Weighted clusters for a compass–Heisenberg-type model on the rhombus-decorated CdSO₄ net, K = (1, 1), J = −0.1

Spins 1/2 with Pauli matrices σ = (X, Y, Z) sit on the infinite CdSO₄ net with every bond replaced by two paths of two bonds. Its 3D cell has ten sites (A1, A2, B1 to B4, C1 to C4), and B4(−1,0,0) is B4 shifted by (−1,0,0) cells. Each cell's 16 bonds form two symmetry classes:
class 1, K₁ = 1: x-bonds A1–B1, A1–B4(−1,0,0), A2–B2(0,1,0), A2–B3(0,−1,0); y-bonds A1–B1(−1,0,0), A1–B4, A2–B2, A2–B3 (making one-dimensional strands)
class 2, K₂ = 1: x-bonds A1–C1, A1–C4(0,0,−1), A2–C2, A2–C3(0,0,1); y-bonds A1–C2, A1–C3, A2–C1, A2–C4 (making one-dimensional strands)
H = Σ K σᵞᵢσᵞⱼ + J Σ σᵢ·σⱼ counts each bond once, with J = −0.1. Here γ is the bond's own axis. Bound the ground-state energy per site, e.

Bounds are rounded outwards (lower ones down, upper ones up). Gaps and percentages come from the printed numbers.

Let k₁, k₂ be the means of ⟨σᵞσᵞ⟩ over each class and c₁, c₂ those of ⟨σ·σ⟩ over each class. Then e = 0.8 k₁ + 0.8 k₂ − 0.08 c₁ − 0.08 c₂. A symmetry that permutes the bonds' axes permutes X, Y and Z with them, by a rotation that includes time reversal if the permutation is odd. One bond is diagonal in Bell states, with levels −0.7, −1.1, 0.9, 0.9. Term by term, e ≥ −(8/5) × 1.1 = −1.7600.

Any state bounds e from above. These repeat a unit along the given cell vectors, perhaps with commuting or disjoint gates on top, so that interval arithmetic can evaluate them on the infinite lattice.
optimized unit | repeated by | e ≤
20 unentangled spins | (1,1,0) (1,−1,0) (0,0,1) | −0.8 + 10⁻⁶
20 spins with 32 commuting gates exp(−iθSᶻSᶻ), one a bond, in local axes | (1,1,0) (1,−1,0) (0,0,1) | −0.8895
one 16-site and one 4-site cluster | (1,1,0) (1,−1,0) (0,0,1) | −0.8467
one 16-site and one 4-site cluster joined by four 4-site gates | (1,1,0) (1,−1,0) (0,0,1) | −0.8833

For Anderson's cluster bound, spread one cell's total couplings, 8 for k₁, 8 for k₂, −0.8 for c₁ and −0.8 for c₂, over the matching terms in a cluster, to make an operator W. Averaged over its symmetry copies, ⟨W⟩ = 10e in the ground state, so e ≥ λ/10 for its lowest eigenvalue λ. The weights can be tuned, and other terms added with weights that cancel over equivalent places, since neither changes that average. These are six of 47 clusters tried with tuned weights, each the best trade-off of bound and simplicity in its size range, except V, picked as a weaker contrast:
I, a class-2 bond with three of its eight neighbours: A1, C1, B1(−1,0,0), B1, C2
II, a class-2 bond with five of its eight neighbours: A1, C1, C2, A2, B1(−1,0,0), B1, B4
III, a class-1 bond with six of its eight neighbours and one further site: A1, B1, B4, A1(1,0,0), C1, C3, B1(−1,0,0), C2, A2
IV, a class-2 bond with seven of its eight neighbours and two further sites: A1, C1, C2, A2, B1(−1,0,0), B1, C3, B4(−1,0,0), B4, A1(−1,0,0), A1(1,0,0)
V, A1 with its eight neighbours and two further sites: A1, C1, C2, C3, C4(0,0,−1), A2, A2(0,0,−1), B1, B4, B1(−1,0,0), B4(−1,0,0)
VI, A1 with its eight neighbours and four further sites: A1, B1, B4, B1(−1,0,0), B4(−1,0,0), A1(1,0,0), A1(−1,0,0), C1, C2, C3, C4(0,0,−1), A2, A2(0,0,−1)

The table has certified lower bounds on e, with the number of free weights in brackets. The gap is from a row's best bound to the best trial state's energy, relative to that energy's magnitude, 0.8895.
cluster | sites | bonds by class | equal weights | tuned weights | added pair terms | added four-site terms | gap | seconds
I | 5 | 2+2 | −1.0729 | −1.0729 (4) | −1.0729 (10) | none free | 21% | 0.1
II | 7 | 3+4 | −1.0681 | −1.0036 (10) | −0.9990 (33) | not run | 12% | 0.3
III | 9 | 5+5 | −1.0805 | −0.9634 (16) | −0.9580 (60) | not run | 7.7% | 2
IV | 11 | 8+5 | −1.0369 | −0.9444 (22) | −0.9407 (116) | not run | 5.8% | 25
V | 11 | 4+8 | −1.0103 | −0.9636 (2) | −0.9636 (4) | not run | 8.3% | 0.6
VI | 13 | 8+8 | −1.0077 | −0.9272 (4) | −0.9270 (8) | not run | 4.2% | 12
On VI, tuned weights close 68% of the gap from −1.0077 and added pair terms 0.17%. The 9 sites of III beat the 11 of V by 0.0056.

Number the sites of VI from 1 to 13. Each row's terms share its weight evenly.
for | terms | equal weight | mean in a ground state of that W | tuned weight
k₁ | 1–2, 1–3, 1–4, 1–5 | 4 | −0.530 | 6.2
k₁ | 2–6, 3–6, 4–7, 5–7 | 4 | −0.675 | 1.8
k₂ | 1–8, 1–9, 1–10, 1–11 | 4 | −0.530 | 6.2
k₂ | 8–12, 9–12, 10–13, 11–13 | 4 | −0.675 | 1.8
c₁ | 1–2, 1–3, 1–4, 1–5 | −0.4 | 0.028 | −1
c₁ | 2–6, 3–6, 4–7, 5–7 | −0.4 | 0.517 | 0.2
c₂ | 1–8, 1–9, 1–10, 1–11 | −0.4 | 0.028 | −1
c₂ | 8–12, 9–12, 10–13, 11–13 | −0.4 | 0.517 | 0.2
Equal weights let k₂ be −0.675 on 8–12 but −0.530 on the equivalent 1–8. Tuning gives these two terms the weights 0.45 and 1.6, and both means become −0.578 in a mixture of the tuned W's lowest states. With these rounded weights, interval Cholesky factorization proves W ≥ −9.2728, so e ≥ −0.9273. The table's −0.9272 comes from a separate certificate, with the weights tuned to seven decimals.

The best lower bound is the table's entry for VI with added pair terms, whose certificate isn't printed. So −0.9270 ≤ e ≤ −0.8895, which is 0.0895 to 0.1270 below the unentangled state's −0.8.
uncertified mean | optimum of cluster VI | best trial state | difference × coefficient in e
k₁ | −0.5780 | −0.5491 | 0.0231
k₂ | −0.5780 | −0.5491 | 0.0231
c₁ | 0.0137 | 0.0683 | −0.0044
c₂ | 0.0137 | 0.0683 | −0.0044
The last column adds up to 0.0374, which differs from cluster VI's gap of 0.0375 owing to rounding.

Retuning cluster IV, without added terms, at other values of J gives these bounds, beside its uncertified means:
J | e ≥ | k₁ | k₂ | c₁ | c₂
−0.7 | −1.2955 | −0.16 | −0.23 | 0.88 | 0.88
−0.5 | −1.0335 | −0.39 | −0.45 | 0.42 | 0.48
−0.3 | −0.9786 | −0.55 | −0.58 | 0.11 | 0.18
0.1 | −1.1326 | −0.58 | −0.60 | −1.14 | −1.23
0.3 | −1.5283 | −0.56 | −0.59 | −1.20 | −1.32
0.7 | −2.3439 | −0.55 | −0.58 | −1.21 | −1.35
Used as a trial state at another J, the original ground state has energy e + (0.8 c₁ + 0.8 c₂)(J + 0.1), which can't be below that row's bound. Since e ≤ −0.8895, J = 0.1 gives 0.8 c₁ + 0.8 c₂ ≥ (−1.1326 + 0.8895)/0.2 ≥ −1.216 and J = −0.5 gives 0.8 c₁ + 0.8 c₂ ≤ (−1.0335 + 0.8895)/(−0.4) ≤ 0.360.